Bose–Hubbard model on the lattice of corner-sharing octahedra at filling 1

Each site of the infinite lattice of corner-sharing octahedra (the anion sites of a cubic perovskite) holds any number of bosons, n = b†b. A site has 8 neighbours.
H = −Σ_⟨ij⟩ K_ij + Σ u_i, with K_ij = b_i†b_j + h.c. and u = 15n(n − 1).
Bound e, the lowest energy per site at mean density ⟨n⟩ = 1.

Bounds and percentage ranges are rounded outwards (lower ends down, upper ends up). Gaps and other percentages come from the printed numbers.

Anderson's bound writes H as a sum of overlapping cluster Hamiltonians h, each at least its lowest level. A chemical potential handles the density: replacing u by v = u − 1.1n shifts e by −1.1. Each h conserves N = Σ n, so small N can be diagonalized (levels at or near the minimum are rounded down, to certified floors). For the tail of large N, h is bounded by a sum of one-site floors, since ±K_ij ≤ n_i + n_j.
A bond has h = −K₁₂ + (1/8)(v₁ + v₂). On |1, 1⟩, |2, 0⟩ (symmetrized) it is [−0.275, −2; −2, 3.475]. For N = 0…2 the lowest levels are 0, −1.138, −1.1415. For whole n the floor is 1.875n² − 3.0125n ≥ 3n − 4.525 on each end, so h ≥ 3N − 9.05, which is at least −0.05 from N = 3 on. So e ≥ 1.1 + 4 × (−1.1415) ≥ −3.466.

For the star of bonds around a site, let h be 0.6u − 6.67n at the centre, plus the mean of 0.4u − 2.65n − 4K over its 8 neighbours. For N = 0…12 the lowest levels are 0, −6.971, −7.864, −8.628, −9.278, −9.822, −10.257, −10.576, −10.7595, −10.7604, −10.434, −9.881, −9.146, and none is below −8.251 from there to N = 17. For whole n the floor is 9n² − 19.67n ≥ 2n − 12.67 on the centre and 0.75n² − 1.58125n ≥ 2n − 4.1625 on each of 8 tips, so h ≥ 2N − 45.97, which is at least −9.97 from N = 18 on. The stars add up to H with u replaced by u − 9.32n, so e ≥ 9.32 − 10.7604 ≥ −1.441.

Trial states bound e from above. The best Gutzwiller product of one-site states that was found has probabilities P(0), P(1), … ≈ 0.103, 0.796, 0.099, 0.002, <0.001, … with |⟨b⟩| = 0.71. From its unrounded amplitudes, on-site energy 3.145 and hopping −4.003 give e ≤ −0.858. Products of clusters of 2 sites, holding 1/8 of the bonds, give −0.879. Those of 3 sites, holding 1/4 of the bonds, give −0.903. Those of 4 sites, holding 5/16 of the bonds, give −0.915.

In the table, a cluster's bonds first have equal weights within a class, each with its share of its ends. Then each u, n and bond gets its own weight. The chemical potential is optimized for every entry. Sectors up to the listed N are certified one by one, on symmetric states, which hold the lowest level by Perron–Frobenius. A star's rim is the bonds among its tips. Gaps from the reweighted bounds to −0.915 are relative to T = 3.99, the size of the hopping energy in the cluster product.
clusters | sites | N ≤ | states in the largest sector | e ≥ (equal) | e ≥ (reweighted) | gap | seconds
bonds | 2 | 24 | 13 | −3.466 | −3.466 | 64% | 0.06
triangles | 3 | 6 | 7 | −2.584 | −2.584 | 42% | 0.03
two triangles on one bond | 4 | 8 | 55 | −2.211 | −2.162 | 31% | 0.1
stars | 9 | 19 | 1665 | −1.485 | −1.441 | 13% | 1
stars with their rims | 9 | 19 | 34985 | −1.643 | −1.441 | 13% | 15

Once averaged over the lattice's symmetries, a state has the same ⟨n⟩, ⟨u⟩ and ⟨K⟩ throughout each class, and reweighting exploits that. The optimum of the equally weighted stars with their rims has these uncertified averages:
part | averages | its best share of the class's u or K
α: 1 site of degree 8 | ⟨n⟩ = 1.00, ⟨u⟩ = 2.65 | 0.60
β: 8 sites of degree 3 | ⟨n⟩ = 1.00, ⟨u⟩ = 2.29 | 0.40
8 bonds α–β | ⟨K⟩ = 0.94 | 1.00
8 bonds β–β | ⟨K⟩ = 1.07 | <0.01
After reweighting, ⟨u⟩ = 2.65 on sites and ⟨K⟩ = 1.02 on bonds. Leaving the weights of n, of u or of the bonds unoptimized gives −1.559, −1.620 or −1.637. With all weights free, also making equivalent sites agree on every P(n) up to n = 4 adds nothing visible. At the reweighted optimum (−1.441) the 9-site cluster has N = 9, and P(n) ≈ 0.087, 0.827, 0.085, 0.001, <0.001, … on a site of degree 8, against 0.101, 0.800, 0.097, 0.002, <0.001, … in the cluster product. Thus −1.441 ≤ e ≤ −0.915, and the Gutzwiller bound is too high by 1.4% to 15% of T.

With the hopping scaled by s, using reweighted stars:
s | e ≥ | Gutzwiller e ≤ | its largest |⟨b⟩|
1/4 | −0.041 | 0.000 | 0
1/2 | −0.208 | 0.000 | 0
3/4 | −0.625 | −0.100 | 0.47
5/4 | −2.621 | −2.012 | 0.80
3/2 | −4.024 | −3.381 | 0.85
2 | −7.190 | −6.473 | 0.90
As e is concave in s, the true hopping energy at s = 1 is at least (−4.024 + 0.915)/0.5 = −6.218 and at most (−0.915 + 0.208)/0.5 = −1.414.